A particle in a floor plan of eight rectangles

· A B ·
· C D ·
E F G H

The columns are 4, 2, 2 and 3 wide, and the rows, from the top, 4, 1 and 4 high. Bound the lowest eigenvalue λ of the continuum −∇² in the lettered region, with ψ = 0 on its walls. How much does λ rise when one rectangle is removed?

Bounds, including those on each rise, are rounded outwards (lower ones down, upper ones up). Gaps and rises come from the printed bounds.

Enlarging the region lowers λ, so the enclosing 11×9 box gives λ ≥ π²(1/121 + 1/81) ≥ 0.2034. Rounding it into a disc of the same area 64 also lowers it (Faber–Krahn), so λ ≥ 2.4048²π/64 ≥ 0.2838. Along a wall-to-wall chord of length ℓ, the kinetic energy is at least π²/ℓ² per unit probability. Summed over the axis-parallel chords through a point, 1/ℓ² is 1/121 + 1/81 = 202/9801 in F and G; 1/121 + 1/16 = 137/1936 in E and H; 1/81 + 1/16 = 97/1296 in A, B, C and D. So λ ≥ 202π²/9801 ≥ 0.2034.

The inscribed 11×4 rectangle EFGH gives λ ≤ 137π²/1936 ≤ 0.6985. A better trial state mixes the normalized ground states of two rectangles, each extended by zero: u₁ on EFGH (11×4, level 0.6985) and u₂ on ABCDFG (4×9, level 0.7387). Where they overlap, (∫uᵢuⱼ, ∫∇uᵢ·∇uⱼ) is (0.383, 0.0781) for u₁u₂. These are rounded to the safe side, and ψ = 10u₁ + 9u₂ has ∫ψ² ≥ 249.94 and ∫|∇ψ|² ≤ 143.7427, so λ ≤ 0.5752.

Hersch's method gives each shared edge its own number p, and adds p∫ψ² over that edge to the energy on one side and −p∫ψ² on the other, which changes nothing in total. Each rectangle then separates into intervals with these Robin coefficients at their ends (∞ at walls), and λ is at least the lowest rectangle's level. The table gives each interval's two coefficients and its ground state, with rounded constants and coordinates measured within the rectangle, and adds up the exact levels, each rounded down.

rectangle | x ends: ground state | y ends: ground state | level ≥
A | (∞, 0): sin(πx/4) | (−0.42, ∞): sinh(0.382(4−y)) | 0.616 − 0.147 = 0.469
B | (0, ∞): cos(πx/4) | (−0.42, ∞): sinh(0.382(4−y)) | 0.616 − 0.147 = 0.469
C | (∞, 0): sin(πx/4) | (−0.4, 0.42): sinh(0.383(1−y) + 1.5) | 0.616 − 0.148 = 0.468
D | (0, ∞): cos(πx/4) | (−0.4, 0.42): sinh(0.383(1−y) + 1.5) | 0.616 − 0.148 = 0.468
E | (∞, −0.42): sinh(0.382x) | (∞, ∞): sin(πy/4) | −0.147 + 0.616 = 0.469
F | (0.42, 0.01): cos(0.411x − 0.80) | (∞, 0.4): sin(0.550y) | 0.168 + 0.302 = 0.470
G | (−0.01, 0.46): cos(0.409x + 0.024) | (∞, 0.4): sin(0.550y) | 0.167 + 0.302 = 0.469
H | (−0.46, ∞): sinh(0.370(3−x)) | (∞, ∞): sin(πy/4) | −0.137 + 0.616 = 0.479

Hence λ ≥ 0.468, set by C and D. Subdividing tightens this. Each row below uses the optimal p on its grid for the lower bound, and Rayleigh–Ritz with piecewise biquadratic functions for the upper one. Graded parts grow as 1:3:5:… from both ends.

parts per side | numbers p | functions | lower | upper | gap/upper | time
1 | 9 | 19 | 0.471 | 0.527 | 11% | 8 ms
2 equal | 50 | 101 | 0.485 | 0.517 | 6.2% | 10 ms
4 equal | 228 | 457 | 0.498 | 0.514 | 3.1% | 30 ms
8 equal | 968 | 1937 | 0.5054 | 0.5120 | 1.3% | 90 ms
8 graded | 968 | 1937 | 0.5081 | 0.5114 | 0.65% | 90 ms
16 graded | 3984 | 7969 | 0.51031 | 0.51125 | 0.18% | 0.4 s

The certificate's 0.468 closes 81% of the gap between Faber–Krahn's 0.2838 and the upper bound 0.51125.

Removing a rectangle can only raise λ. The same method encloses the new level, here for six of the rectangles, favouring the well-occupied ones, beside the (uncertified) probability that each held before. Rises are measured from [0.51031, 0.51125].

removed | probability | lower | upper | rise
B | 3.7% | 0.5700 | 0.5715 | 11% to 12%
D | 5.0% | 0.6567 | 0.6580 | 28% to 29%
E | 9.4% | 0.6049 | 0.6063 | 18% to 19%
F, which cuts off E | 34% | 0.9498 | 0.9517 | 85% to 87%
G, which cuts off H | 33% | 0.8648 | 0.8659 | 69% to 70%
H | 6.8% | 0.5946 | 0.5960 | 16% to 17%